TM gap above band 4 of a square photonic crystal of round rods, with plane group p4

Light in the plane of an infinite crystal obeys −∇²E = (2πν)² εE, for the field perpendicular to the plane, where ν is 1 over the vacuum wavelength. The cell is spanned by perpendicular vectors of length 1. With centres in fractional coordinates, ε = 16 in discs of radius 0.04 centred at (0, 1/2) and (1/2, 0); ε = 16 in discs of radius 0.08 centred at (0.15, 3/4), (1/4, 0.15), (3/4, 0.85) and (0.85, 1/4); and ε = 1 elsewhere. Bound max ν₄(k) and min ν₅(k) over the Brillouin zone.

Bounds, including that on |k|, are rounded outwards (lower ones down, upper ones up). So are the percentages that bound gap/midgap, which come from the printed bounds on ν.

Wave vectors are listed in the reciprocal basis, so exp(2πi G·r) is periodic for integers G = (h, j), and |G|² = h² + j². The discs fill f = 2×π×0.04² ≈ 0.01005 and 4×π×0.08² ≈ 0.08042 of the cell. So ε has mean 2.357 and Fourier coefficients 15 × Σ f F S, where F = 2J₁(x)/x at x = 2π|G| × radius, and S is the mean of exp(−2πi G·r) over the centres. These are the first few, with each entry calculated from unrounded values:

G | G² | x | F | S | coefficient
(1, 0) | 1 | 0.25, 0.50 | 0.992, 0.969 | 0, 0.294 | 0.343
(1, 1) | 2 | 0.36, 0.71 | 0.984, 0.938 | −1, 0 | −0.148
(2, 0) | 4 | 0.50, 1.01 | 0.969, 0.879 | 1, −0.655 | −0.548
(2, 1) | 5 | 0.56, 1.12 | 0.961, 0.850 | 0, 0.182 | 0.186
(1, 2) | 5 | 0.56, 1.12 | 0.961, 0.850 | 0, −0.769 | −0.789
(2, 2) | 8 | 0.71, 1.42 | 0.938, 0.768 | 1, 0.309 | 0.428
(3, 0) | 9 | 0.75, 1.51 | 0.931, 0.741 | 0, −0.476 | −0.425

Write [g] for a function's matrix in the kept plane waves. Ritz's method, with [ε], gives upper bounds. By Cauchy–Schwarz, multiplication by a positive g is at least the operator that is [1/g]⁻¹ on those waves and 0 on the rest. Apply that to g = c − ε, with a constant c > 16. The omitted waves then decouple and see ε = c. So replacing [ε] by c − [1/g]⁻¹ gives lower bounds, so long as each omitted wave has |k + G|² ≥ cν².

Symmetry and time reversal leave 1/4 of the zone, a triangle with corners Γ = (0, 0), M = (1/2, 1/2) and M′ = (1/2, −1/2). There |k| ≤ 0.7072, so c = (least omitted |G| − 0.7072)²/0.86², rounded down, serves up to ν = 0.86. Where a coarse search puts the edges:

waves | next G² | c | ν₄ at (1/4, 0) | ν₅ at Γ | time
13 | 5 | 3.16 | ≤ 0.617, no lower bound | ≤ 0.837, no lower bound | 4 ms
45 | 16 | 14.6 | ≤ 0.564, no lower bound | ≤ 0.787, no lower bound | 7 ms
137 | 45 | 48.6 | [0.536, 0.548] | [0.724, 0.759] | 39 ms
349 | 113 | 133 | [0.5443, 0.5471] | [0.7464, 0.7517] | 0.3 s

With 349 waves, the symmetry points and corners have:

k | vacuum ν² | ν₄ | ν₅
Γ | 0, 1 (×4) | [0.538, 0.542] | [0.746, 0.752]
X = (1/2, 0) | 1/4 (×2), 5/4 (×4) | [0.541, 0.545] | [0.772, 0.778]
M | 1/2 (×4), 5/2 (×8) | [0.483, 0.486] | [0.795, 0.801]

The quadratic form is convex in k. So on a triangle, the top Ritz value in the centre's four lowest states is greatest at a corner, and bounds ν₄ from above. Five triangles give ν₄ ≤ 0.5761:

corners | its ν there
Γ, (1/4, 1/4), (1/2, 0) | 0.5623, 0.5523, 0.5672
Γ, (1/2, 0), (1/4, −1/4) | 0.5651, 0.5567, 0.5529
(1/4, −1/4), (1/2, 0), M′ | 0.5498, 0.5761, 0.5066
(1/4, 1/4), (1/2, 1/4), (1/2, 0) | 0.5476, 0.5286, 0.5651
(1/4, 1/4), M, (1/2, 1/4) | 0.5578, 0.4944, 0.5285

For ν₅, take the lower-bound form, replace it by its tangent in k at the centre, and add a large penalty, of rank four, on its own four lowest states there. The least eigenvalue is then at most ν₅², and concave in k, so it's least at a corner. Five triangles give ν₅ ≥ 0.7122:

corners | its ν there
Γ, (1/4, 0), (1/4, −1/4) | 0.7291, 0.7509, 0.7532
Γ, (1/4, 1/4), (1/2, 0) | 0.7122, 0.7589, 0.7532
(1/4, −1/4), (1/2, 0), M′ | 0.7612, 0.7374, 0.7741
(1/4, 0), (1/2, 0), (1/4, −1/4) | 0.7523, 0.7583, 0.7507
(1/4, 1/4), M, (1/2, 0) | 0.7598, 0.7714, 0.7438

Now bisect the worst cell repeatedly, each half keeping its parent's bound if that is better.

triangles | max ν₄ ≤ | min ν₅ ≥ | gap/midgap ≥ | time
1 + 1 | 0.6222 | 0.6258 | 0.5% | 0.1 s
5 + 5 | 0.5761 | 0.7122 | 21.1% | 0.6 s
20 + 20 | 0.5535 | 0.7461 | 29.6% | 2.7 s
80 + 80 | 0.5479 | 0.7464 | 30.6% | 10 s
240 + 80 | 0.5475 | 0.7464 | 30.7% | 15 s

So 0.5475 < ν < 0.7464 has no TM mode. Conversely ν₄ ≥ 0.5443 at (1/4, 0) and ν₅ ≤ 0.7517 at Γ, which encloses both edges and limits the ratio to 32.1%. Before rounding, the cutoff's uncertainty in those two levels makes up 95% of the enclosures' combined width. Those two Ritz states hold 90% and 68% of their electric energy where ε = 16.

TE modes fill this gap: band 2 runs from below 0.471 at X = (1/2, 0) to above 0.845 at Γ.

With 145 waves and other sizes:

radius | max ν₄ | min ν₅
0.025, 0.065 | [0.596, 0.626] | [0.820, 0.844]
0.035, 0.075 | [0.545, 0.572] | [0.749, 0.798]
0.045, 0.085 | [0.509, 0.529] | [0.673, 0.714]
0.055, 0.095 | [0.476, 0.494] | [0.613, 0.641]

Raising ε anywhere lowers every frequency, so 0.572 < ν < 0.673 stays free of TM modes even if each radius errs independently by up to 0.005.